Seven quantum particles joined as a network of 13 bonds: bounds from springs

Seven distinguishable particles of mass 1 move in the two-dimensional continuum at zero total momentum. They are bonded along 12, 14, 15, 16, 17, 23, 24, 25, 34, 35, 45, 46, 57, and H = Σpᵢ²/2mᵢ + Σ_bonds v(r), with ħ = 1. Bound the ground-state energy E for v = −1/r and v = r³.

Bounds are rounded outwards (lower ones down, upper ones up), and the constants in their formulas in the safe direction. Percentages come from the printed numbers.

If the kinetic energy is at least Σap², with each p conjugate to its bond, then E is at least the sum of the lowest levels e(a) of ap² + v. The naive split divides each particle's 1/2m equally among its bonds. Any springs kr²/2 on the bonds give a split that wastes nothing: if their ground state has ⟨r²⟩ = D on a bond, then a = kD²/2 and p = Σₗ⟨rₗ·r⟩pₗ/⟨r²⟩ (optimized Hall–Post). In the tables D, a and e are rounded down in turn, and sums count each bond of a row. For k = 1 the normal modes' z = ω² solve (z² − 8z + 11)(z⁴ − 18z³ + 116z² − 312z + 287) = 0, and are 1.76, 1.97, 4.13, 5.58, 6.24, 6.32, so Σω = ΣD ≈ 12.14.
bonds | naive a | D | a
12 | 1/10 + 1/8 = 9/40 | 0.889861 | 0.395926
14, 15 | 1/10 + 1/10 = 1/5 | 0.835546 | 0.349068
16, 17 | 1/10 + 1/4 = 7/20 | 1.043388 | 0.544329
23 | 1/8 + 1/6 = 7/24 | 0.957112 | 0.458031
24, 25 | 1/8 + 1/10 = 9/40 | 0.867488 | 0.376267
34, 35 | 1/6 + 1/10 = 4/15 | 0.935953 | 0.438004
45 | 1/10 + 1/10 = 1/5 | 0.838106 | 0.351210
46, 57 | 1/10 + 1/4 = 7/20 | 1.043818 | 0.544778

For v = −1/r, scaling gives e(a) = −1/a. The best springs obey k ∝ 1/D^(3/2), solved by iteration (0.06 s) and rounded.
bond | naive e | e at k = 1 | tuned k | D | a | e
12 | −4.445 | −2.526 | 0.89 | 0.9585 | 0.4088 | −2.447
14 (×2) | −5.000 | −2.865 | 0.96 | 0.9110 | 0.3983 | −2.511
16 (×2) | −2.858 | −1.838 | 0.51 | 1.3864 | 0.4901 | −2.041
23 | −3.429 | −2.184 | 0.76 | 1.0638 | 0.4300 | −2.326
24 (×2) | −4.445 | −2.658 | 0.95 | 0.9180 | 0.4002 | −2.499
34 (×2) | −3.750 | −2.284 | 0.79 | 1.0387 | 0.4261 | −2.347
45 | −5.000 | −2.848 | 1 | 0.8872 | 0.3935 | −2.542
46 (×2) | −2.858 | −1.836 | 0.52 | 1.3761 | 0.4923 | −2.032
Summing over bonds gives E ≥ −50.696 (naive), −30.520 (k = 1) and −30.175 (tuned k). Parabolas α + 2.05 kr²/2 that touch v lie above it, so envelope theory gives Σα + Σω ≤ −22.615 + 10.530 × √2.05, and E ≤ −7.538. A Gaussian with variances sD has ⟨H⟩ ≤ 2.6323/s − 15.793/√s, so E ≤ −23.688 at s = 0.111. Write it as exp(−ρ²/4s). Any function of this hyperradius ρ sees at most −0.87744∇² − 51.204/ρ in 12 dimensions, the operator that reproduces those terms, so E ≤ −24.694.
Thus −30.175 ≤ E ≤ −24.694. Relative to the best upper bound, the three splits fall short by 105%, 24% and 22%, and the envelope misses by 69%. Tuning the springs closes 6% of the gap left at k = 1.

For v = r³, scaling gives e(a) ≥ 2.18746 a^(3/5). The best springs obey k ∝ √D, solved by iteration (0.06 s) and rounded.
bond | naive e | e at k = 1 | tuned k | D | a | e
12 | 0.893 | 1.25460 | 0.93 | 0.920310 | 0.393841 | 1.25064
14 (×2) | 0.832 | 1.16328 | 0.91 | 0.863344 | 0.339140 | 1.14331
16 (×2) | 1.165 | 1.51864 | 1 | 1.050863 | 0.552156 | 1.53171
23 | 1.044 | 1.36923 | 0.97 | 0.979358 | 0.465183 | 1.38202
24 (×2) | 0.893 | 1.21685 | 0.92 | 0.898579 | 0.371424 | 1.20743
34 (×2) | 0.989 | 1.33299 | 0.96 | 0.958927 | 0.441379 | 1.33914
45 | 0.832 | 1.16756 | 0.91 | 0.868809 | 0.343447 | 1.15200
46 (×2) | 1.165 | 1.51939 | 1 | 1.051962 | 0.553312 | 1.53363
Summing over bonds gives E ≥ 12.857 (naive), 17.29369 (k = 1) and 17.29510 (tuned k). Parabolas α + 2.46 kr²/2 that touch v lie below it, so envelope theory gives Σα + Σω ≥ −3.117 + 11.867 × √2.46, and E ≥ 15.495. A Gaussian with variances sD has ⟨H⟩ ≤ 2.9670/s + 45.723 s^(3/2), so E ≤ 17.368 at s = 0.285. Functions of its hyperradius see at most −0.98900∇² + 1.0367 ρ³ in 12 dimensions, so E ≤ 17.347.
Thus 17.29510 ≤ E ≤ 17.347. Relative to the best upper bound, the three splits fall short by 26%, 0.31% and 0.30%, and the envelope misses by 11%. Tuning the springs closes 3% of the gap left at k = 1.